A two-dimensional donor with Rashba coupling, in a Zeeman field

In effective atomic units, H = ½p² + 0.25(σ_xp_y − σ_yp_x) − σ_z − 1/r, with Pauli matrices σ. Enclose E, the lowest level with J_z = L_z + σ_z/2 = −3/2, in the 2D continuum.

Bounds are rounded outwards (lower ones down, upper ones up). Gaps and percentages come from the printed numbers.

Without the attraction, H₀ has the lowest band ½p² − √((0.25p_y)² + (0.25p_x)² + 1²). At its minimum the spin lies along the field, and the energy is E₀ = −1.

Absorbing the coupling into a matrix gauge field costs at most (0.0625 + 0.0625)/2, so the diamagnetic inequality gives E ≥ −2 − 0.0625 − 1 = −3.0625. Giving 0.465p² to the attraction puts its lowest level in this sector, n = 3/2, at −(2/9)/0.93. Then the band of H₀ − 0.465p² starts at −1. Together, E ≥ −1.23895. From above, the trial function r e^(−λr) with n, m, spin = 3/2, −1, ↓ has ⟨H⟩ = 0.5λ² − (2/3)λ + 1, and λ = 0.67 gives E ≤ 0.77779.

To prove E ≥ ε, show that H − ε has no negative eigenvalue. For a share t of the kinetic energy, write H − ε = [t(p² + λ²)/2 − 1/r] + W. The bracket is diagonal in the Sturmians, which are Coulomb functions with the common exponent λ and ⟨1/r⟩ = 1. Its entries are tλn − 1, with n = radial nodes + |m| + ½, so only the first few are negative. If W ≥ 0, then W ≥ WP(PWP)⁻¹PW for any projector P (Aronszajn), and with P on a few Sturmians that leaves a finite matrix. For one function φ, with w = ⟨s, Wφ⟩ on each Sturmian s, the determinant changes sign, so that one negative eigenvalue is lifted, if ⟨φ, Wφ⟩ + Σw²/(tλn − 1) < 0. Sturmians left out of a table have w = 0.

Take t = 0.9, λ = 0.5 and ε = −1.113. Then the band of H₀ − 0.45p² starts at −1. That is at least ε + tλ²/2 = −1.0005, so W ≥ 0. For the single Sturmian φ with n, m, spin = 3/2, −1, ↓,
  Wφ = [0.075/r + 0.988 + 0.25(σ_xp_y − σ_yp_x) − σ_z]φ.
The table has each operator's element between s and φ at λ = 1. By scaling, w is their sum with the weights 0.988/0.5 = 1.976, 0.25 and −1/0.5 = −2, plus 0.075 for s = φ.
s (n, m, spin) | overlap | σ_xp_y − σ_yp_x | σ_z | w | tλn − 1 | w²/(tλn − 1)
3/2, −1, ↓ | 3/2 | 0 | −3/2 | 6.039 | −0.325 | −112.2
5/2, −1, ↓ | −√3/2 | 0 | √3/2 | −3.443 | 0.125 | 94.83
5/2, −2, ↑ | 0 | −√3 | 0 | −0.4330 | 0.125 | 1.500
The last column and ⟨φ, Wφ⟩ = 6.039 add up to −9.8 < 0. That lifts the bracket's only negative entry, so E ≥ −1.113.

Now P takes all Sturmians with n ≤ N. The upper bound is Rayleigh–Ritz's in the same shells, with its own λ, and both are checked in interval arithmetic.
N | functions | λ | t | lower | upper | gap/binding | seconds, given λ
3/2 | 1 | 0.5 | 0.9 | −1.12 | 0.8 | 22 | 0.009
5/2 | 3 | 0.45 | 0.847 | −1.085826 | −1.08552 | 0.0036 | 0.01
7/2 | 5 | 0.45 | 0.84 | −1.0857457 | −1.0857331 | 1.5e-4 | 0.009
11/2 | 9 | 0.5 | 0.68 | −1.08573651 | −1.08573567 | 9.8e-6 | 0.009
15/2 | 13 | 0.6 | 0.47 | −1.085735905 | −1.085735840 | 7.6e-7 | 0.009
The binding energy obeys 0.085735840 ≤ E₀ − E ≤ 0.085735905, and relative gaps use its lower end. The earlier lower bounds fall short of the best upper one by 2310% (diamagnetic inequality), 179% (shared kinetic energy) and 32% (one-function projection).

Perturbation theory from −2/9 adds 1 at first order, and −0.125 (|m| = 2) at second order. Its total, 0.65, is above the best upper bound by 2020% of the binding energy.

The best Ritz function's moments (uncertified), with the first trial's in brackets, are ⟨1/r⟩ ≈ 0.172 (0.447), ⟨r⟩ ≈ 6.99 (2.99), ⟨σ_xp_y − σ_yp_x⟩ ≈ −0.0491 (0) and ⟨σ_z⟩ ≈ 0.993 (−1.00). The weights of abs(m) = 1 and 2 are 0.0033 and 0.9967.

Varying a factor on the coupling, which leaves E₀ the same:
factor | binding at least | at most
0.3 | 0.080485 | 0.080486
0.7 | 0.082713 | 0.082715
1 | 0.085735 | 0.085736
1.4 | 0.092034 | 0.092036

The sector's lowest level of H + gσ_z is concave in g, and its slope is the mean ⟨σ_z⟩. So the chords between lower bounds at ±g and E ≤ −1.085735840 enclose that mean.
g | lower at g | lower at −g | mean ≥ | ≤
0.3 | −0.788730526 | −1.384268672 | 0.9900 | 0.9952
0.03 | −1.055939933 | −1.115545396 | 0.99319 | 0.99366
0.003 | −1.082755677 | −1.088716269 | 0.993387 | 0.993477